Raising a lower bound one operator at a time: 6 electrons in 5 orbitals of the molecule C=C(F)C(C)F with its C2–C4 bond stretched to 2.40 Å

The molecule C₄H₆F₂ (SMILES C=C(F)C(C)F, with its heavy atoms numbered from the left), with its C2–C4 bond stretched from 1.50 to 2.40 Å. Bond lengths in Å: C4–F6 1.38. We keep 6 electrons in 5 localized RHF/6-31G* orbitals, and freeze the other 42. Filled in the mean field: 1 = σ(C4–F6), 2 = p(F6), 3 = σ(C2–C4). Empty: 4 = σ*(C2–C4), 5 = σ*(C4–F6).

Let a_p and b_p remove an up and a down electron from orbital p, and E_pq = a_p†a_q + b_p†b_q. Then H = Σ h_pq E_pq + ½ Σ (pq|rs) (E_pq E_rs − δ_qr E_ps) is defined by these rounded integrals, with h_pq = h_qp and (pq|rs) = (qp|rs) = (rs|pq). Any others are set to zero. That can drop small repulsion integrals. With that and the rounding, this H is only a model of the active space. Energies are in millihartree.
h11 = −4043, h22 = −3438, h33 = −2072, h44 = −1976, h55 = −2506, h12 = 15, h13 = −36, h14 = −83, h15 = 415, h23 = 87, h24 = 173, h25 = 32, h34 = 293, h35 = −70, h45 = 153
(11|11) = 918, (11|22) = 740, (11|33) = 301, (11|44) = 382, (11|55) = 698, (22|22) = 873, (22|33) = 249, (22|44) = 308, (22|55) = 560, (33|33) = 506, (33|44) = 471, (33|55) = 335, (44|44) = 498, (44|55) = 421, (55|55) = 650
(12|12) = 68, (13|13) = 5, (14|14) = 16, (15|15) = 176, (23|23) = 4, (24|24) = 25, (25|25) = 24, (34|34) = 156, (35|35) = 13, (45|45) = 28
(11|12) = 2, (11|14) = 36, (11|15) = −141, (11|23) = −17, (11|24) = −55, (11|25) = −8, (11|34) = −107, (11|35) = 21, (11|45) = −52, (22|12) = 3, (22|13) = −5, (22|14) = 42, (22|15) = −193, (22|23) = −3, (22|24) = −102, (22|25) = −15, (22|34) = −66, (22|35) = 18, (22|45) = −44, (33|12) = −13, (33|13) = 5, (33|14) = −22, (33|15) = 44, (33|23) = 6, (33|24) = 31, (33|34) = 44, (33|35) = 5, (33|45) = 3, (44|12) = −11, (44|13) = 9, (44|14) = −20, (44|15) = 55, (44|23) = −3, (44|24) = 26, (44|34) = −20, (44|35) = 4, (44|45) = −2, (55|12) = 7, (55|13) = 4, (55|14) = 15, (55|15) = −19, (55|23) = −19, (55|24) = −22, (55|25) = −2, (55|34) = −127, (55|35) = 2, (55|45) = −22
(12|13) = −7, (12|24) = 5, (12|25) = −30, (12|35) = −8, (12|45) = 17, (13|14) = −7, (13|15) = 11, (13|23) = −2, (13|24) = 3, (13|25) = −2, (13|34) = −11, (13|35) = 6, (13|45) = −8, (14|15) = −31, (14|23) = 2, (14|24) = −11, (14|25) = 7, (14|34) = 3, (14|35) = −7, (14|45) = 7, (15|23) = −9, (15|24) = 48, (15|25) = 8, (15|34) = −30, (15|35) = −9, (15|45) = 19, (23|24) = −2, (23|34) = 22, (24|34) = 5, (24|35) = −2, (24|45) = 8, (25|35) = −3, (34|35) = 6, (34|45) = 8, (35|45) = −17

E₀ is the lowest energy of this finite-basis H for 6 electrons with total spin 0. ⟨H⟩ is linear in the moments γ_pq = ⟨E_pq⟩ and Γ(pq|rs) = ⟨E_pq E_rs⟩ − δ_qr γ_ps, the spin-free one- and two-electron reduced density matrices (RDMs). As H is real, we can take the state to be real, with γ_pq = γ_qp and Γ(pq|rs) = Γ(rs|pq) = Γ(qp|sr). Minimizing ⟨H⟩ over all values of the moments that meet a chosen set of necessary conditions is a semidefinite program, and gives a lower bound (the variational 2-RDM method, or bootstrap).

Our operators are the excitations E_pq, the triplet excitations M_pq = √6 b_p†a_q, the singlet pairs S_pq = b_q a_p + b_p a_q, the triplet pairs T_pq = √6 a_q a_p, the hole pairs S† and T†, and c_p = √2 a_p and c†. The square roots only clear fractions. Averaging a state over all directions of its spin leaves γ and Γ unchanged, so we always do so, for trial states too. Then γ and Γ determine the averages of our operators' products. Normal ordering gives
⟨E_pq†E_rs⟩ = δ_pr γ_qs + Γ(qp|rs)
⟨M_pq†M_rs⟩ = 3δ_pr γ_qs − Γ(qp|rs) − 2Γ(qs|rp)
⟨S_pq†S_rs⟩ = Γ(pr|qs) + Γ(ps|qr)
⟨T_pq†T_rs⟩ = Γ(pr|qs) − Γ(ps|qr)
For holes, add 2δ_pq w_rs + 2δ_rs w_pq − δ_ps w_rq − δ_rq w_ps to each Γ(pq|rs), where w = δ − γ.

The N-representability conditions that we impose are:
- Sum rules, two for the number of electrons and one for the total spin: Σ γ_pp = 6, Σ_r Γ(pq|rr) = 5γ_pq and Σ_r Γ(pr|rq) = −γ_pq.
- Box bounds: 0 ≤ γ_pp ≤ 2, 0 ≤ Γ(pp|qq) ≤ 4, and any other γ is within ±1 and Γ within ±2.
- ⟨A†A⟩ ≥ 0 for each single operator A above.
- The square O†O has ⟨O†O⟩ ≥ 0 for every real combination O of the operators in a chosen basis, so that their moment matrix ⟨A†B⟩ is positive semidefinite. It has a block for each type of operator, and the constant 1 counts as type E. Complete blocks give the P (S, T), Q (S†, T†) and G (E, M) conditions.

This H is small enough to diagonalize, so we do that first. To make a trial state, we take the main kets of the exact lowest state, and optimize and round their amplitudes. This trial state, which we don't normalize, gives an upper bound. In its kets, pq creates the singlet pair a_p†b_q† + a_q†b_p†, and pp creates a_p†b_p†.
ψ = 500|11 22 33⟩ − 111|11 22 44⟩ − 38|22 33 55⟩ − 14|11 22 34⟩ + 12|11 23 44⟩ − 10|15 24 33⟩ + 9|22 44 55⟩ − 8|11 33 44⟩ + 7|22 33 45⟩ − 6|11 33 55⟩ − 4|11 22 45⟩ + 4|11 24 33⟩ − 4|13 22 45⟩ + 4|15 22 33⟩ − 3|12 33 44⟩ − 3|13 22 55⟩ + 3|15 22 34⟩ − 3|22 33 44⟩ + 3|24 33 55⟩ + 2|12 33 45⟩ − 2|15 23 44⟩ + 2|15 33 44⟩
Its energy is U ≈ −11858.640, and its correlation energy, counted from its first ket, is 56. The orbitals hold 1.98, 2.00, 1.90, 0.10 and 0.02 electrons. By the gap we mean U minus the lower bound, and by a gain or loss a rise or fall of the lower bound. We also solve with complete blocks beforehand, and use that bound and E₀ to judge our progress and decide when to stop.

We start from 47 operators, and add 14 by a quick search that, after each solve, takes the candidate with the highest estimated gain per operator. That gives this basis:
Complete blocks: c, c†
Block E: all but E12, E13, E21, E31, E32, E35, E41, E42, E45, E52, E53 and E54
Block M: all but M12, M21, M31, M32, M42, M52 and M53
Block S: S11, S15, S22, S33, S34, S44, S55
Block S†: S11†, S15†, S22†, S23†, S33†, S34†, S44†, S55†
Block T: T15, T34
Block T†: T15†, T34†
The bound is then −11944.0.

At each step we look for single operators or small groups that would rule out the current minimizer, and shortlist them, mainly by cheap estimates that use ψ. We try each candidate by solving again, and keep the one that raises the bound most per operator. Those that we show or work through are picked afterwards: the winner, and a sample that favours large gains and violations. Choices are made before rounding, and ties or very near ties are broken arbitrarily. Gains, losses and computed bounds follow from the rounded gaps, so a very small gain or loss shows as zero. Moments, matrix entries, weights and other diagnostics are each rounded from unrounded values, so they can disagree in the last digits, or show as zero when small. Numbers are computed in floating point unless they are called proved. Proved bounds are rounded outwards, and the windows between them come from the printed numbers, as do percentages. By the minimizer we mean the optimal moments, taken near their analytic centre if they aren't unique.

The dual solution is a certificate: it writes ⟨H⟩ as the bound plus nonnegative terms, such as weighted squares. A term's slack is its value in ψ, so the slacks add up to the gap and show where the bound, or ψ, falls short. In a tight certificate, an operator's square can therefore have a large weight only if the operator nearly annihilates ψ. A certificate's split into squares isn't unique, so squares that we quote in different places can come from different splits.

Step 1. The gap is 85.4. We try 45 candidates, and show 10.
(a) The minimizer has Γ(12|22) = −2 (0.00 in ψ; coefficient 6 in ⟨H⟩, counting every term with this moment), γ11 = 1.97, γ12 = 0.01, γ22 = 1.94, Γ(11|22) = 3.83, Γ(12|21) = −1.91 and Γ(22|22) = 1.90. For O = S12† + S22†,
⟨O†O⟩ = [2 − γ11 − γ22 + Γ(11|22) + Γ(12|21)] + [4 − 4γ22 + 2Γ(22|22)] + 2[2Γ(12|22) − 2γ12] = 0.01 + 0.04 − 8.04 = −7.99, against less than 0.01 in ψ.
Adding S12† would constrain Γ(13|23), Γ(12|22) and Γ(14|23), whose box-bound terms have slack 8 + 4 + 2 = 14. It gains 19.1.
(b) The minimizer has Γ(12|42) = −2 (0.00 in ψ; coefficient 10 in ⟨H⟩), γ44 = 0.18, Γ(11|44) = 0.31 and Γ(14|41) = −0.14. For O = S14† + S22†,
⟨O†O⟩ = [2 − γ11 − γ44 + Γ(11|44) + Γ(14|41)] + [4 − 4γ22 + 2Γ(22|22)] + 4Γ(12|42) = 0.02 + 0.04 − 8.00 = −7.94, against 0.01 in ψ.
Adding S14† would constrain Γ(12|42) and Γ(13|42), whose box-bound terms have slack 20 + 12 = 32. It gains 39.4.
(c) The minimizer has Γ(22|44) = 0.28 and Γ(24|42) = −0.10. For O = M12 − M24,
⟨O†O⟩ = [3γ22 − 2Γ(11|22) − Γ(12|21)] + [3γ44 − 2Γ(22|44) − Γ(24|42)] + 6Γ(12|42) = 0.07 + 0.08 − 12.00 = −11.85, against less than 0.1 in ψ.
Adding M12 would constrain Γ(12|42), Γ(13|42) and Γ(12|22), whose box-bound terms have slack 20 + 12 + 4 = 36. It gains 36.1.
Gains from other candidates: E12 → 35.9; E13 → 21.0; E21 → 16.0; M21 → 20.8; M31 → 17.2; S14 → 17.2; T14† → 10.3.
We keep S14†, which puts a singlet pair into σ(C4–F6) and σ*(C2–C4). Since S14† puts an electron into the nearly full σ(C4–F6), it nearly annihilates ψ, and its square averages to only 0.012 there. The new certificate has S14† in the square of S34† + 0.71 S14† − 0.31 S33† + 0.05 S22† + …, with weight 76, and its cross terms with S14† supply all of the coefficient 10 of Γ(12|42) in ⟨H⟩.

Step 2. The gap is 46.0. We try 43 candidates, and show 10.
Slack in each block or other part of the certificate, leaving out any that rounds to zero: box bounds 14.0, single operators 0.1, E 11.3, M 16.8, S 0.7, S† 2.8, T† 0.2, c† 0.1.
Terms with most slack, taking at most one from each block: the square of E24 + 0.8 E33 + 0.7 E44 − 1.79 + … with weight 134 has 9; 4.0(2 − Γ(13|23)) has 8; the square of M25 + M13 − 0.71 M35 − 0.57 M24 + … with weight 24 has 7.
(a) The minimizer has Γ(12|22) = −2 (0.00 in ψ; coefficient 6 in ⟨H⟩), γ11 = 1.97, γ12 = −0.03, γ22 = 1.95, Γ(11|22) = 3.85, Γ(12|21) = −1.92 and Γ(22|22) = 1.91. For O = S12† + S22†,
⟨O†O⟩ = [2 − γ11 − γ22 + Γ(11|22) + Γ(12|21)] + [4 − 4γ22 + 2Γ(22|22)] + 2[2Γ(12|22) − 2γ12] = 0.01 + 0.02 − 7.88 = −7.85, against less than 0.01 in ψ.
Adding S12† gains 15.3.
(b) The minimizer has Γ(13|23) = 2 (0.00 in ψ; coefficient −4 in ⟨H⟩), γ33 = 1.88, Γ(11|33) = 3.74, Γ(13|31) = −1.88, Γ(22|33) = 3.70 and Γ(23|32) = −1.84. For O = M23 + M31,
⟨O†O⟩ = [3γ33 − 2Γ(22|33) − Γ(23|32)] + [3γ11 − 2Γ(11|33) − Γ(13|31)] − 6Γ(13|23) = 0.08 + 0.31 − 12.00 = −11.61, against 0.3 in ψ.
Adding M31 gains 13.1.
Gains from other candidates: E13 → 2.0; E31 → 11.6; E32 → 2.3; E41 → 5.3; M12 → 4.5; M21 → 5.8; S12 → 13.8; S35† → 3.6.
We keep S12†, which puts a singlet pair into σ(C4–F6) and p(F6). Since S12† puts an electron into the nearly full p(F6), it nearly annihilates ψ, and its square averages to only 0.0017 there. The new certificate has S12† in the square of S12† − 0.32 S23† − 0.09 S44† − 0.03 S33† + …, with weight 32, and its cross terms with S12† supply all of the coefficient −4 of Γ(13|23) in ⟨H⟩.

If a square averages to −v at the minimizer, forcing it up to zero should raise the bound by about kv²/2, where k is its stiffness. A new operator often gains more than that, since it allows other squares too. One extra solve gives the stiffness of every square: 1/k = gᵀ(∇²Φ)⁻¹g, where g is the gradient of that average with respect to the independent moments, and Φ = −μ Σ log det is the interior-point solver's barrier, summed over the blocks and scalar inequalities, at the central path's point with μ = gap/200. These estimates can be a poor guide, so we leave them out at steps where box bounds account for much of the gap, and out of a step's table, or its set of worked examples, if that has an estimate far above the gap.

Step 3. The gap is 30.7. We try 48 candidates, and show 7.
Terms with most slack: the square of E24 + 0.84 E33 + 0.75 E44 − 1.95 + … with weight 135 has 9; the square of M13 − 0.75 M35 + 0.47 M25 − 0.32 M45 + … with weight 38 has 6.
The off-diagonal moments that lower the minimizer's energy most, relative to ψ, are Γ(15|24) = −0.36 (−0.08 in ψ; coefficient 96 in ⟨H⟩), γ24 = −0.06 (0.01 in ψ; coefficient 346 in ⟨H⟩), Γ(15|22) = 0.048 (0.024 in ψ; coefficient −386 in ⟨H⟩) and Γ(24|33) = −0.11 (0.03 in ψ; coefficient 62 in ⟨H⟩).
The minimizer has Γ(14|23) = 0.41 (0.00 in ψ; coefficient 4 in ⟨H⟩) and Γ(13|24) = −0.40 (0.00 in ψ; coefficient 6 in ⟨H⟩). For A = T12† and B = T34†,
⟨A†A⟩ = 6 − 3γ11 − 3γ22 + Γ(11|22) − Γ(12|21) = 0.00
⟨A†B⟩ = Γ(13|24) − Γ(14|23) = −0.81, ⟨B†B⟩ = 6 − 3γ33 − 3γ44 + Γ(33|44) − Γ(34|43) = 0.00
So O = A + B has ⟨O†O⟩ = −1.6, against less than 0.01 in ψ.
Adding T12† would give the enlarged matrix the lowest eigenvalue −0.81, whose eigenvector's square has stiffness 3.8, which suggests a gain of 1.2. It gains 1.0.
Other candidates:
add | lowest eigenvector of the enlarged matrix | eigenvalue −v | eigenvector's square in ψ | k | kv²/2 | gain
E42 | 0.8 E15 − 0.2 E14 − 0.2 E22 + 0.2 E42 + … | −0.078 | 0.053 | 1400 | 4.3 | 11.4
E53 | 0.6 E34 − 0.4 E25 − 0.4 E15 + 0.1 E53 + … | −0.020 | 0.031 | 1800 | 0.4 | 1.4
M31 | 0.6 M31 − 0.5 M15 + 0.4 M24 + 0.4 M25 + … | −0.58 | 0.11 | 34 | 5.7 | 5.3
S35, S45 | 0.7 S45 − 0.6 S35 + 0.3 S44 − 0.2 S55 + … | −0.053 | 0.036 | 610 | 0.9 | 2.8
S35† | 0.7 S35† + 0.6 S11† − 0.5 S12† + 0.08 S34† + … | −0.37 | 0.050 | 44 | 3.0 | 4.7
T14† | 0.7 T15† − 0.6 T14† − 0.4 T34† | −0.042 | 0.0086 | 790 | 0.7 | 3.1
We keep E42, which moves an electron from p(F6) to σ*(C2–C4).

Step 4. The gap is 19.34. We try 43 candidates, and show 10.
Slack by part: E 4.2, M 12.2, S 0.3, S† 2.4, T† 0.2.
(a) The minimizer has Γ(11|45) = 0.061 (0.01 in ψ; coefficient −104 in ⟨H⟩), Γ(33|45) = −0.051 (0.00 in ψ; coefficient 6 in ⟨H⟩), Γ(45|54) = −0.031 (0.000 in ψ; coefficient 28 in ⟨H⟩), γ11 = 1.97, γ33 = 1.89, γ55 = 0.035, Γ(11|11) = 1.96, Γ(11|33) = 3.76 and Γ(33|33) = 1.88. For O = E45 − 0.4 E11 + 0.4 E33,
⟨O†O⟩ = [γ55 + Γ(45|54)] + 0.16[γ11 + Γ(11|11)] + 0.16[γ33 + Γ(33|33)] − 0.8Γ(11|45) + 0.8Γ(33|45) − 0.32Γ(11|33) = 0.004 + 0.629 + 0.603 − 0.049 − 0.041 − 1.203 = −0.057, against 0.040 in ψ.
Adding E45 would give eigenvalue −0.058 and stiffness 1600, so we expect 2.7. It gains 5.64.
(b) The minimizer has Γ(14|23) = 0.20 (0.00 in ψ; coefficient 4 in ⟨H⟩) and Γ(13|24) = −0.20 (0.00 in ψ; coefficient 6 in ⟨H⟩). For A = T12† and B = T34†,
⟨A†A⟩ = 6 − 3γ11 − 3γ22 + Γ(11|22) − Γ(12|21) = 0.01
⟨A†B⟩ = Γ(13|24) − Γ(14|23) = −0.41, ⟨B†B⟩ = 6 − 3γ33 − 3γ44 + Γ(33|44) − Γ(34|43) = 0.00
So O = A + B has ⟨O†O⟩ = −0.81, against 0.004 in ψ.
Adding T12† would give eigenvalue −0.40 and stiffness 3.6, so we expect 0.29. It gains 0.26.
Gains from other candidates: E32 → 0.72; E53 → 1.93; M12 → 0.48; M31 → 3.57; S14 → 0.14; S45 → 1.25; S35† → 3.72; T14† → 4.84.
We keep E45, which moves an electron from σ*(C4–F6) to σ*(C2–C4).

Step 5. The gap is 13.70. We try 44 candidates, and show 9.
Slack by part: E 3.2, M 8.7, S 0.2, S† 1.4, T† 0.2.
(a) The minimizer has Γ(13|24) = −0.22 (0.00 in ψ; coefficient 6 in ⟨H⟩) and Γ(14|23) = 0.22 (0.00 in ψ; coefficient 4 in ⟨H⟩). For A = T12† and B = T34†,
⟨A†A⟩ = 6 − 3γ11 − 3γ22 + Γ(11|22) − Γ(12|21) = 0.01
⟨A†B⟩ = Γ(13|24) − Γ(14|23) = −0.44, ⟨B†B⟩ = 6 − 3γ33 − 3γ44 + Γ(33|44) − Γ(34|43) = 0.01
So O = A + B has ⟨O†O⟩ = −0.86, against 0.004 in ψ.
Adding T12† would give eigenvalue −0.44 and stiffness 4.7, so we expect 0.45. It gains 0.41.
(b) The minimizer has Γ(13|24) = −0.22 (0.00 in ψ; coefficient 6 in ⟨H⟩), Γ(13|32) = −0.030 (−0.001 in ψ; coefficient −4 in ⟨H⟩), γ33 = 1.892 (1.903 in ψ), γ22 = 1.99, Γ(13|31) = −1.874, Γ(23|24) = 0.00, Γ(23|32) = −1.877 and Γ(24|42) = −0.10. For O = E13 + 0.7 E23 + 0.1 E42,
⟨O†O⟩ = [γ33 + Γ(13|31)] + 0.49[γ33 + Γ(23|32)] + 0.01[γ22 + Γ(24|42)] + 1.4Γ(13|32) + 0.2Γ(13|24) + 0.14Γ(23|24) = 0.018 + 0.007 + 0.019 − 0.042 − 0.044 + 0.000 = −0.042, against 0.035 in ψ.
Adding E13 would give eigenvalue −0.048 and stiffness 410, so we expect 0.47. It gains 1.55.
(c) The minimizer has Γ(13|15) = −0.17 (0.00 in ψ; coefficient 22 in ⟨H⟩), γ11 = 1.98, γ55 = 0.03, Γ(11|33) = 3.75, Γ(11|55) = 0.01 and Γ(15|51) = 0.00. For O = M15 − 0.8 M31,
⟨O†O⟩ = [3γ55 − 2Γ(11|55) − Γ(15|51)] + 0.64[3γ11 − 2Γ(11|33) − Γ(13|31)] + 4.8Γ(13|15) = 0.07 + 0.20 − 0.82 = −0.55, against 0.22 in ψ.
Adding M31 would give eigenvalue −0.46 and stiffness 37, so we expect 3.9. It gains 4.33.
Gains from other candidates: E31 → 3.68; M53 → 0.68; S35 → 0.81; S35† → 3.33; T12 → 0.02; T12, T35 and T45 → 0.35.
We keep M31, which moves an electron from σ(C4–F6) to σ(C2–C4) and flips its spin. The new certificate has M31 in the square of M33 + 0.93 M22 + 0.8 M44 − 0.33 M25 − 0.2 M31 + …, with weight 35, and its cross terms with M31 supply −9.3 of the coefficient −18 of Γ(15|23) in ⟨H⟩.

Step 6. The gap is 9.37. We try 40 candidates, and show 6.
Terms with most slack: the square of M25 − 0.92 M35 + 0.82 M22 + 0.73 M24 + … with weight 18 has 2.0; the square of E33 + 0.91 E15 + 0.91 E44 − 1.28 + … with weight 126 has 1.2; the square of S22† + 0.48 S12† − 0.39 S23† − 0.27 S15† + … with weight 56 has 0.7.
Off the diagonal, the energy is lowered most by Γ(22|24) = 0.038 (0.015 in ψ; coefficient −204 in ⟨H⟩), Γ(11|24) = 0.07 (0.03 in ψ; coefficient −110 in ⟨H⟩) and γ14 = 0.026 (0.000 in ψ; coefficient −166 in ⟨H⟩).
The minimizer has Γ(25|35) = 0.09 (0.00 in ψ; coefficient −6 in ⟨H⟩) and Γ(15|35) = 0.14 (0.01 in ψ; coefficient −18 in ⟨H⟩). For A = E25, B = E14, C = E15 and D = E53,
⟨A†A⟩ = γ55 + Γ(25|52) = 0.006
⟨A†B⟩ = Γ(14|52) = −0.0036, ⟨B†B⟩ = γ44 + Γ(14|41) = 0.006
⟨A†C⟩ = Γ(15|52) = 0.0015, ⟨B†C⟩ = γ45 + Γ(14|51) = −0.0056, ⟨C†C⟩ = γ55 + Γ(15|51) = 0.023
⟨A†D⟩ = Γ(25|35) = 0.090, ⟨B†D⟩ = Γ(14|35) = 0.042, ⟨C†D⟩ = Γ(15|35) = 0.137, ⟨D†D⟩ = γ33 + Γ(35|53) = 1.88
So O = A + 0.9B + 0.7C − 0.1D has ⟨O†O⟩ = −0.015, against 0.023 in ψ.
Adding E53 would give eigenvalue −0.017 and stiffness 5000, so we expect 0.72. It gains 1.59.
Other candidates:
add | eigenvector | −v | in ψ | k | kv²/2 | gain
S13† | 0.8 S13† + 0.5 S23† − 0.3 S11† − 0.2 S22† + … | −0.043 | 0.026 | 0.053 | <0.01 | 0.99
S25† | 0.7 S25† + 0.5 S15† − 0.3 S12† + 0.3 S11† + … | −0.0088 | 0.0035 | 0.042 | <0.01 | 0.37
S45† | 0.7 S12† − 0.6 S11† + 0.3 S33† + 0.1 S45† + … | −0.024 | 0.013 | 2800 | 0.81 | 1.58
T25† | 0.8 T15† + 0.6 T25† + … | −0.027 | 0.0019 | 630 | 0.23 | 0.42
T35† | 0.9 T15† + 0.4 T34† + 0.1 T35† | −0.0041 | 0.0055 | 6000 | 0.05 | 0.13
We keep E53, which moves an electron from σ(C2–C4) to σ*(C4–F6).

Step 7. The gap is 7.78. We try 41 candidates.
Slack by part: E 2.2, M 3.9, S 0.2, S† 1.3, T† 0.2.
As a check, we then solve for each operator not yet in block E, with these gains: E12 → 0.29; E13 → 0.46; E21 → 0.50; E31 → 0.58; E32 → 0.18; E35 → 0.25; E41 → 1.60; E52 → 0.26; E54 → 0.16.
And for each not yet in block M: M12 → 0.43; M21 → 0.67; M32 → 0.41; M42 → 1.05; M52 → 0.76; M53 → 0.24.
And for each not yet in block S: S12 → 0.02; S13 → 0.00; S14 → 0.02; S23 → 0.07; S24 → 0.00; S25 → 0.00; S35 → 0.00; S45 → 0.01.
And for each not yet in block S†: S13† → 0.46; S24† → 0.18; S25† → 0.40; S35† → 0.08; S45† → 1.75.
And for each not yet in block T†: T12† → 0.05; T13† → 0.03; T14† → 0.50; T23† → 0.03; T24† → 0.07; T25† → 0.70; T35† → 0.25; T45† → 0.08.
The best of these is also the best of our candidates. We keep S45†, which puts a singlet pair into σ*(C2–C4) and σ*(C4–F6).

Step 8. The gap is 6.03. We try 39 candidates, and show 7.
Terms with most slack: the square of E15 + 0.71 E33 + 0.7 E44 − 1.39 + … with weight 277 has 0.9; the square of M15 − 0.37 M33 − 0.3 M44 + 0.29 M34 + … with weight 71 has 0.8; the square of S12† + 0.62 S22† + 0.28 S33† − 0.23 S11† + … with weight 86 has 0.6.
Off the diagonal, the energy is lowered most by γ14 = 0.023 (0.000 in ψ; coefficient −166 in ⟨H⟩), Γ(22|24) = 0.029 (0.015 in ψ; coefficient −204 in ⟨H⟩) and Γ(11|24) = 0.056 (0.031 in ψ; coefficient −110 in ⟨H⟩).
add | eigenvector | −v | in ψ | k | kv²/2 | gain
E32 | 0.6 E14 + 0.5 E15 + 0.3 E23 − 0.3 E32 + … | −0.0077 | 0.0077 | 15 | <0.01 | 0.26
E41 | 0.6 E15 − 0.4 E14 + 0.3 E24 − 0.04 E41 + … | −0.0035 | 0.0029 | 47000 | 0.29 | 1.04
E54 | 0.6 E23 − 0.5 E34 − 0.4 E15 − 0.1 E54 + … | −0.0015 | 0.0043 | 20000 | 0.02 | 0.14
M42 | 0.9 M34 + 0.3 M24 + 0.2 M15 − 0.04 M42 + … | −0.0089 | 0.0078 | 6000 | 0.24 | 0.36
M52 | 0.6 M25 − 0.5 M35 + 0.4 M14 − 0.04 M52 + … | −0.0090 | 0.010 | 12 | <0.01 | 0.18
S23 | S44 + 0.2 S33 + 0.08 S15 + 0.08 S23 + … | −0.0053 | 0.0041 | 3500 | 0.05 | 0.09
T12† | 0.7 T12† + 0.7 T34† + … | −0.029 | 0.0018 | 72 | 0.03 | 0.03
We keep E41, which moves an electron from σ(C4–F6) to σ*(C2–C4).

Step 9. The gap is 4.99. We try 39 candidates, and show 11.
Slack by part: single operators 0.2, E 1.6, M 1.9, S 0.1, S† 1.0, T† 0.2.
(a) The minimizer has Γ(13|32) = −0.024 (−0.001 in ψ; coefficient −4 in ⟨H⟩) and Γ(14|35) = 0.06 (0.00 in ψ; coefficient −14 in ⟨H⟩). For A = S13†, B = S23† and C = S45†,
⟨A†A⟩ = 2 − γ11 − γ33 + Γ(11|33) + Γ(13|31) = 0.005
⟨A†B⟩ = −γ12 + Γ(12|33) + Γ(13|32) = −0.012, ⟨B†B⟩ = 2 − γ22 − γ33 + Γ(22|33) + Γ(23|32) = 0.006
⟨A†C⟩ = Γ(14|35) + Γ(15|34) = 0.121, ⟨B†C⟩ = Γ(24|35) + Γ(25|34) = 0.00, ⟨C†C⟩ = 2 − γ44 − γ55 + Γ(44|55) + Γ(45|54) = 1.88
So O = A + 0.7B − 0.1C has ⟨O†O⟩ = −0.014, against 0.013 in ψ.
Adding S13† would give eigenvalue −0.016 and stiffness 0.091, so we expect less than 0.01. It gains 0.46.
(b) The minimizer has Γ(13|45) = 0.035 (0.012 in ψ; coefficient −16 in ⟨H⟩). For A = M34, B = M15, C = M43 and D = M42,
⟨A†A⟩ = 3γ44 − 2Γ(33|44) − Γ(34|43) = 0.3006
⟨A†B⟩ = −2Γ(13|45) − Γ(15|43) = −0.0551, ⟨B†B⟩ = 3γ55 − 2Γ(11|55) − Γ(15|51) = 0.046
⟨A†C⟩ = −3Γ(34|34) = 1.2801, ⟨B†C⟩ = −2Γ(14|35) − Γ(15|34) = −0.184, ⟨C†C⟩ = 3γ33 − 2Γ(33|44) − Γ(34|43) = 5.671
⟨A†D⟩ = −3Γ(24|34) = 0.208, ⟨B†D⟩ = −2Γ(14|25) − Γ(15|24) = 0.070, ⟨C†D⟩ = 3γ23 − 2Γ(23|44) − Γ(24|43) = 0.00, ⟨D†D⟩ = 3γ22 − 2Γ(22|44) − Γ(24|42) = 5.67
So O = A + 0.4B − 0.21C − 0.04D has ⟨O†O⟩ = −0.0026, against 0.0061 in ψ.
Adding M42 would give eigenvalue −0.0076 and stiffness 6600, so we expect 0.19. It gains 0.29.
Gains from other candidates: E13 → 0.29; E31 → 0.39; E52 → 0.22; M21 → 0.22; M32 → 0.37; M53 → 0.07; S25† → 0.30; T14† → 0.32; T25† → 0.30.
We keep S13†, which puts a singlet pair into σ(C4–F6) and σ(C2–C4). The new certificate has S13† in the square of S13† − 0.9 S12† + 0.31 S11† + 0.28 S23† + …, with weight 36, and its cross terms with S13† supply 66 of the coefficient 174 of γ23 in ⟨H⟩.

Step 10. The gap is 4.53. We try 37 candidates, and show 11.
(a) The minimizer has Γ(13|25) = −0.042 (0.00 in ψ; coefficient −4 in ⟨H⟩), γ11 = 1.98, γ55 = 0.021, Γ(13|31) = −1.89 and Γ(25|52) = −0.018. For O = E25 + 0.4 E31,
⟨O†O⟩ = [γ55 + Γ(25|52)] + 0.16[γ11 + Γ(13|31)] + 0.8Γ(13|25) = 0.0030 + 0.0144 − 0.0336 = −0.0162, against 0.016 in ψ.
Adding E31 would give eigenvalue −0.023 and stiffness 88, so we expect 0.02. It gains 0.41.
(b) The minimizer has γ55 = 0.021 (0.015 in ψ) and γ13 = 0.010 (0.001 in ψ; coefficient −72 in ⟨H⟩). For A = T15† and B = T35†,
⟨A†A⟩ = 6 − 3γ11 − 3γ55 + Γ(11|55) − Γ(15|51) = 0
⟨A†B⟩ = −3γ13 + Γ(13|55) − Γ(15|53) = −0.026, ⟨B†B⟩ = 6 − 3γ33 − 3γ55 + Γ(33|55) − Γ(35|53) = 0.27
So O = A + 0.1B has ⟨O†O⟩ = −0.0025, against 0.0048 in ψ.
Adding T35† would give eigenvalue −0.0039 and stiffness 13000, so we expect 0.10. It gains 0.21.
(c) The minimizer has Γ(13|25) = −0.04 (0.00 in ψ; coefficient −4 in ⟨H⟩). For A = M15, B = M22, C = M32 and D = M51,
⟨A†A⟩ = 3γ55 − 2Γ(11|55) − Γ(15|51) = 0.0443
⟨A†B⟩ = −2Γ(12|25) − Γ(15|22) = −0.0032, ⟨B†B⟩ = 3γ22 − 3Γ(22|22) = 0.017
⟨A†C⟩ = −2Γ(13|25) − Γ(15|23) = 0.061, ⟨B†C⟩ = −3Γ(22|23) = 0.041, ⟨C†C⟩ = 3γ22 − 2Γ(22|33) − Γ(23|32) = 0.29
⟨A†D⟩ = −3Γ(15|15) = 0.458, ⟨B†D⟩ = −2Γ(12|25) − Γ(15|22) = 0.00, ⟨C†D⟩ = −2Γ(12|35) − Γ(15|32) = 0.00, ⟨D†D⟩ = 3γ11 − 2Γ(11|55) − Γ(15|51) = 5.93
So O = A + 0.5B − 0.3C − 0.08D has ⟨O†O⟩ = −0.013, against 0.023 in ψ.
Adding M32 would give eigenvalue −0.023 and stiffness 2.0, so we expect less than 0.01. It gains 0.31.
Gains from other candidates: E32 → 0.22; M42 → 0.23; S13 → 0.03; S23 → 0.05; S35 → 0.00; S45 → 0.01; S24† → 0.27; T23† → 0.02.
We keep E31, which moves an electron from σ(C4–F6) to σ(C2–C4). The new certificate has E31 in the square of E11 + 0.82 E55 − 0.77 E33 + 0.21 E31 − 0.45 + …, with weight 55, and its cross terms with E31 supply −29 of the coefficient −72 of γ13 in ⟨H⟩.

Step 11. The gap is 4.12. We try 33 candidates, and show 8.
Off the diagonal, the energy is lowered most by Γ(22|24) = 0.026 (0.015 in ψ; coefficient −204 in ⟨H⟩), Γ(11|24) = 0.051 (0.031 in ψ; coefficient −110 in ⟨H⟩) and Γ(15|24) = −0.104 (−0.083 in ψ; coefficient 96 in ⟨H⟩).
add | eigenvector | −v | in ψ | k | kv²/2 | gain
E54 | 0.5 E15 − 0.5 E23 + 0.3 E34 + 0.1 E54 + … | −0.0015 | 0.0036 | 40000 | 0.05 | 0.17
M32 | 0.6 M33 + 0.5 M23 − 0.4 M22 + 0.2 M32 + … | −0.011 | 0.0045 | 0.36 | <0.01 | 0.26
M42 | 0.7 M34 + 0.5 M24 + 0.3 M15 − 0.04 M42 + … | −0.0070 | 0.0044 | 6400 | 0.16 | 0.21
M53 | 0.5 M23 − 0.4 M15 + 0.3 M24 − 0.019 M53 + … | −0.0014 | 0.0082 | 2500 | <0.01 | 0.03
S23 | 0.9 S44 − 0.2 S55 + 0.2 S33 + 0.07 S23 + … | −0.0076 | 0.0029 | 3800 | 0.11 | 0.18
S25† | 0.7 S25† − 0.4 S22† − 0.3 S33† − 0.3 S13† + … | −0.0052 | 0.0017 | 0.38 | <0.01 | 0.19
T14† | 0.7 T34† − 0.6 T15† + 0.3 T14† | −0.0044 | 0.0013 | 11000 | 0.11 | 0.33
T23† | 0.8 T15† − 0.6 T23† − 0.1 T34† | −0.0088 | 0.0014 | 290 | 0.01 | 0.03
We keep T14†, which puts a triplet pair into σ(C4–F6) and σ*(C2–C4).

Step 12. The gap is 3.79. We try 32 candidates, and show 13.
(a) The minimizer has Γ(22|24) = 0.024 (0.015 in ψ; coefficient −204 in ⟨H⟩) and Γ(23|34) = −0.024 (−0.016 in ψ; coefficient 44 in ⟨H⟩). For A = M33, B = M24, C = M22 and D = M32,
⟨A†A⟩ = 3γ33 − 3Γ(33|33) = 0.0096
⟨A†B⟩ = −2Γ(23|34) − Γ(24|33) = 0.0065, ⟨B†B⟩ = 3γ44 − 2Γ(22|44) − Γ(24|42) = 0.0126
⟨A†C⟩ = −Γ(22|33) − 2Γ(23|32) = −0.0026, ⟨B†C⟩ = 3γ24 − 3Γ(22|24) = −0.0077, ⟨C†C⟩ = 3γ22 − 3Γ(22|22) = 0.014
⟨A†D⟩ = 3γ23 − 3Γ(23|33) = −0.040, ⟨B†D⟩ = −3Γ(23|24) = 0.004, ⟨C†D⟩ = −3Γ(22|23) = 0.037, ⟨D†D⟩ = 3γ22 − 2Γ(22|33) − Γ(23|32) = 0.29
So O = A − 0.8B − 0.7C + 0.2D has ⟨O†O⟩ = −0.0069, against 0.0053 in ψ.
Adding M32 would give eigenvalue −0.010 and stiffness 0.62, so we expect less than 0.01. It gains 0.20.
(b) The minimizer has γ44 = 0.106 (0.101 in ψ) and γ55 = 0.020 (0.015 in ψ). For A = T34†, B = T15† and C = T35†,
⟨A†A⟩ = 6 − 3γ33 − 3γ44 + Γ(33|44) − Γ(34|43) = 0.0009
⟨A†B⟩ = Γ(13|54) − Γ(14|53) = −0.0008, ⟨B†B⟩ = 6 − 3γ11 − 3γ55 + Γ(11|55) − Γ(15|51) = 0.001
⟨A†C⟩ = −3γ45 + Γ(33|45) − Γ(34|53) = −0.029, ⟨B†C⟩ = −3γ13 + Γ(13|55) − Γ(15|53) = −0.016, ⟨C†C⟩ = 6 − 3γ33 − 3γ55 + Γ(33|55) − Γ(35|53) = 0.28
So O = A + 0.7B + 0.1C has ⟨O†O⟩ = −0.0050, against 0.0024 in ψ.
Adding T35† would give eigenvalue −0.0040 and stiffness 17000, so we expect 0.14. It gains 0.30.
Gains from other candidates: E52 → 0.23; E54 → 0.21; M21 → 0.08; M42 → 0.16; M52 → 0.07; S23 → 0.12; S45 → 0.03; S35† → 0.07; T13† → 0.04; T23† → 0.03; T45† → 0.03.
We keep T35†, which puts a triplet pair into σ(C2–C4) and σ*(C4–F6).

Step 13. The gap is 3.49. We try 33 candidates, and show 12.
Terms with most slack: the square of S12† + 0.83 S22† + 0.42 S33† + 0.36 S11† + … with weight 70 has 0.5; the square of E15 + 0.85 E33 + 0.82 E44 − 1.44 + … with weight 164 has 0.5.
(a) The minimizer has γ55 = 0.020 (0.015 in ψ). For A = T25†, B = T14† and C = T35†,
⟨A†A⟩ = 6 − 3γ22 − 3γ55 + Γ(22|55) − Γ(25|52) = 0.011
⟨A†B⟩ = Γ(12|45) − Γ(15|42) = −0.015, ⟨B†B⟩ = 6 − 3γ11 − 3γ44 + Γ(11|44) − Γ(14|41) = 0.031
⟨A†C⟩ = −3γ23 + Γ(23|55) − Γ(25|53) = 0.040, ⟨B†C⟩ = Γ(13|45) − Γ(15|43) = 0.042, ⟨C†C⟩ = 6 − 3γ33 − 3γ55 + Γ(33|55) − Γ(35|53) = 0.28
So O = A + 0.6B − 0.2C has ⟨O†O⟩ = −0.011, against 0.0035 in ψ.
Adding T25† would give eigenvalue −0.010 and stiffness 2300, so we expect 0.12. It gains 0.26.
(b) The minimizer has γ55 = 0.020 (0.015 in ψ) and Γ(25|52) = −0.018 (−0.014 in ψ; coefficient 24 in ⟨H⟩). For A = S25† and B = S14†,
⟨A†A⟩ = 2 − γ22 − γ55 + Γ(22|55) + Γ(25|52) = 0.00105
⟨A†B⟩ = Γ(12|45) + Γ(15|42) = 0.0042, ⟨B†B⟩ = 2 − γ11 − γ44 + Γ(11|44) + Γ(14|41) = 0.0105
So O = A − 0.4B has ⟨O†O⟩ = −0.00063, against 0.0019 in ψ.
Adding S25† would give eigenvalue −0.0037 and stiffness 0.77, so we expect less than 0.01. It gains 0.13.
(c) The minimizer has γ55 = 0.020 (0.015 in ψ) and Γ(25|52) = −0.018 (−0.014 in ψ; coefficient 24 in ⟨H⟩). For A = S25†, B = S35† and C = S24†,
⟨A†A⟩ = 2 − γ22 − γ55 + Γ(22|55) + Γ(25|52) = 0.0011
⟨A†B⟩ = −γ23 + Γ(23|55) + Γ(25|53) = 0.0172, ⟨B†B⟩ = 2 − γ33 − γ55 + Γ(33|55) + Γ(35|53) = 0.092
⟨A†C⟩ = −γ45 + Γ(22|45) + Γ(24|52) = 0.00, ⟨B†C⟩ = Γ(23|45) + Γ(25|43) = 0.00, ⟨C†C⟩ = 2 − γ22 − γ44 + Γ(22|44) + Γ(24|42) = 0.01
So O = A − 0.2B + 0.01C has ⟨O†O⟩ = −0.0021, against 0.0020 in ψ.
Adding S24†, S25† and S35† would give eigenvalue −0.0059 and stiffness 0.079, so we expect less than 0.01. They gain 0.63, and separately they gain 0.17, 0.13 and 0.07.
Gains from other candidates: E13 and E54 → 0.30; E21 → 0.19; E52 → 0.22; M32 → 0.19; M42 → 0.13; M52 → 0.05; S23 → 0.10; T12† → 0.07; T12†, T13† and T23† → 0.14.
We keep T25†, which puts a triplet pair into p(F6) and σ*(C4–F6). The new certificate has T25† in the square of T25† + 0.56 T14† − 0.19 T35† + …, with weight 52, and its cross terms with T25† supply 60 of the coefficient 174 of γ23 in ⟨H⟩.

Step 14. The gap is 3.23. We try 30 candidates, and show 7.
add | eigenvector | −v | in ψ | k | kv²/2 | gain
E35 | 0.6 E35 − 0.5 E25 + 0.4 E34 − 0.3 E14 + … | −0.0060 | 0.0041 | 9300 | 0.17 | 0.26
E52 | 0.8 E25 − 0.4 E14 + 0.3 E15 + 0.03 E52 + … | −0.0021 | 0.0013 | 74000 | 0.16 | 0.27
M32 | 0.5 M33 + 0.5 M23 − 0.4 M22 + 0.2 M32 + … | −0.0087 | 0.0061 | 5.4 | <0.01 | 0.17
S14, S35 | 0.7 S55 − 0.5 S34 − 0.5 S35 + 0.2 S15 + … | −0.0051 | 0.0062 | 6.1 | <0.01 | 0.05
S23 | 0.9 S44 + 0.3 S15 + 0.2 S33 + 0.06 S23 + … | −0.0036 | 0.0023 | 3900 | 0.03 | 0.04
T13† | 0.6 T34† + 0.6 T15† + 0.4 T13† − 0.2 T25† + … | −0.0037 | 0.0013 | 2100 | 0.01 | 0.07
T24† | 0.7 T24† − 0.5 T34† + 0.4 T15† + 0.2 T25† + … | −0.0033 | 0.00065 | 13000 | 0.07 | 0.10
We keep E52, which moves an electron from p(F6) to σ*(C4–F6).

Step 15. The gap is 2.961. We try 28 candidates, and show 7.
add | eigenvector | −v | in ψ | k | kv²/2 | gain
E35 | 0.6 E35 − 0.5 E25 + 0.4 E34 − 0.2 E14 + … | −0.0064 | 0.0040 | 7400 | 0.15 | 0.269
M32 | 0.8 M25 − 0.4 M32 − 0.3 M33 − 0.2 M23 + … | −0.046 | 0.025 | 5.8 | 0.006 | 0.140
M42 | 0.7 M34 + 0.5 M24 + 0.3 M15 − 0.03 M42 + … | −0.0031 | 0.0036 | 9700 | 0.047 | 0.070
S25† | 0.6 S25† + 0.6 S33† − 0.3 S13† + 0.2 S34† + … | −0.0039 | 0.0017 | 0.27 | <0.001 | 0.102
S35† | 0.8 S22† + 0.5 S35† − 0.1 S14† − 0.1 S12† + … | −0.042 | 0.023 | 6.5 | 0.006 | 0.077
T23† | 0.8 T15† − 0.6 T23† + 0.3 T25† + 0.1 T14† + … | −0.0049 | 0.0016 | 430 | 0.005 | 0.018
T45† | 0.7 T25† + 0.5 T34† + 0.4 T15† + 0.023 T45† + … | −0.0028 | 0.0025 | 19000 | 0.074 | 0.150
We keep E35, which moves an electron from σ*(C4–F6) to σ(C2–C4).

Step 16. The gap is 2.692. We try 27 candidates.
Slack by part: single operators 0.12, E 0.98, M 0.63, S 0.10, S† 0.39, T† 0.47.
As a check, we then solve for each operator not yet in block E, with these gains: E12 → 0.022; E13 → 0.081; E21 → 0.062; E32 → 0.089; E54 → 0.201.
And for each not yet in block M: M12 → 0.005; M21 → 0.027; M32 → 0.104; M42 → 0.100; M52 → 0.041; M53 → 0.019.
And for each not yet in block S: S12 → 0.001; S13 → 0.009; S14 → 0.031; S23 → 0.059; S24 → 0.000; S25 → 0.000; S35 → 0.031; S45 → 0.019.
And for each not yet in block S†: S24† → 0.122; S25† → 0.076; S35† → 0.085.
And for each not yet in block T†: T12† → 0.085; T13† → 0.037; T23† → 0.008; T24† → 0.030; T45† → 0.170.
The best of these is also the best of our candidates. We keep E54, which moves an electron from σ*(C2–C4) to σ*(C4–F6).

In tables, O combines the new operators, and perhaps some already in the basis, so that its square has a negative average at the minimizer.

Steps 17 to 22, showing only what we keep:
step | gap | add | O | ⟨O†O⟩ | in ψ | gain
17 | 2.491 | T45† | T25† + 0.5 T14† − 0.2 T35† + 0.03 T45† | −0.0036 | 0.0043 | 0.182
18 | 2.309 | T12† | T12† + T34† | −0.025 | 0.0035 | 0.201
19 | 2.108 | S24† | S22† − 0.7 S24† − 0.3 S11† | −0.0029 | 0.0020 | 0.161
20 | 1.947 | M42 | M24 + 0.8 M34 − 0.4 M35 + 0.3 M13 − 0.2 M43 − 0.04 M42 | −0.0063 | 0.0063 | 0.191
21 | 1.756 | E13 | E25 + 0.8 E13 + 0.5 E24 − 0.2 E54 | −0.0062 | 0.012 | 0.126
22 | 1.630 | S35† | S22† + 0.6 S35† | −0.080 | 0.036 | 0.070

With 22 operators added, the bound is −11860.200 and the gap is 1.560. We stop here, because little is left to gain in this way.

To judge what completing one block would gain, we can add up kv²/2 over the negative eigenvectors that it would have at the last minimizer:
block | lowest eigenvalue | Σ kv²/2 | gain
E | −0.0019 | <0.001 | 0.105
M | −0.0041 | <0.001 | 0.124
S | −0.0022 | 0.002 | 0.059
S† | −0.0026 | <0.001 | 0.074
T | 0.0020 | 0 | 0.000
T† | −0.0038 | 0.060 | 0.088
Completing every block, which gives all of P, Q and G, would leave a gap of 1.141. Adding the T1 and T2 conditions as well, ⟨O†O + OO†⟩ ≥ 0 for every cubic O, would leave 0.308.

To see which of the first 18 choices still matter, we take each out of the final basis in turn:
operators | gain when added | loss if removed now
S14† | 39.4 | 20.07
S12† | 15.3 | 4.82
E42 | 11.4 | 5.42
E45 | 5.64 | 0.493
M31 | 4.33 | 0.033
E53 | 1.59 | 0.391
S45† | 1.75 | 0.715
E41 | 1.04 | 0.620
S13† | 0.46 | 0.238
E31 | 0.41 | 0.085
T14† | 0.33 | 0.904
T35† | 0.30 | 0.749
T25† | 0.26 | 0.765
E52 | 0.27 | 0.244
E35 | 0.269 | 0.397
E54 | 0.201 | 0.158
T45† | 0.182 | 0.411
T12† | 0.201 | 0.270

A cheaper search takes the candidate with the highest score per operator at each step, without trying the others. Let −v be the lowest eigenvalue that the candidate's block would have at the minimizer, and s the average in ψ of that eigenvector's square. To offset the factors √6, we divide the violations in blocks M, T and T† by 3 before comparing them. From the same start, each score picks up to 13 operators, and stops sooner if it finds no candidate that fits. These are its picks, and the gap after each:
By the violation v: S12† → 66.3; S14† → 30.7; E31 → 25.94; S45† → 22.59; E42 → 11.91; S13 → 10.50; S13† → 9.79; S35† → 8.68; E45 → 5.75; E35 → 5.37; S23 → 5.11; E13 → 4.46; S25† → 4.11.
By the relative violation v/(v + s): T12† → 83.4; S12† → 64.7; S14† → 29.65; T25† → 28.95; T24† → 26.98; T23† → 26.45; T13† → 25.89; S25† → 24.27; S35† → 21.92; T14† → 19.90; S24† → 18.51; S45 → 18.33; T35† → 16.74.
By their product v²/(v + s): S12† → 66.3; S14† → 30.7; E31 → 25.94; S45† → 22.59; E42 → 11.91; S35† → 10.94; S13 → 9.57; S13† → 8.68; E45 → 5.75; S25† → 5.30; E35 → 4.88; S23 → 4.70; T12† → 4.61.
The search above left 3.23 after 13 operators.

The sum-of-squares certificate for the conditions that we chose, rounded to rational numbers and verified in exact arithmetic, proves E₀ ≥ −11860.201. These are some of its main squares:
weight | operator | slack
540 | E15 + 0.4 E44 + 0.39 E33 − 0.84 + … | 0.15
137 | E34 − 0.34 E55 − 0.26 E11 + 0.22 E43 + … | 0.09
88 | M15 + 0.37 M22 − 0.27 M55 + 0.19 M24 + … | 0.15
88 | S34† + 0.5 S33† + 0.32 S24† + 0.22 S23† + … | 0.02
38 | M34 + 0.46 M24 − 0.43 M44 + 0.24 M23 + … | 0.08
19 | S33† − 0.82 S23† + 0.38 S24† + 0.3 S15† + … | 0.04
The sum E33 + E44 counts the electrons in σ(C2–C4) and σ*(C2–C4) together, and that number fluctuates much less than its parts: its variance is 0.0052 in ψ, against 0.19 for E44 alone.
The sum E11 + E55 counts the electrons in σ(C4–F6) and σ*(C4–F6) together, and that number fluctuates much less than its parts: its variance is 0.0013 in ψ, against 0.027 for E55 alone.

With the trial state, we have proved −11860.201 ≤ E₀ ≤ −11858.639, a window of 1.562, or 2.8% of ψ's correlation energy. Our earlier diagonalization gave E₀ ≈ −11858.944, so the lower bound is off by 1.257 and the upper by 0.305.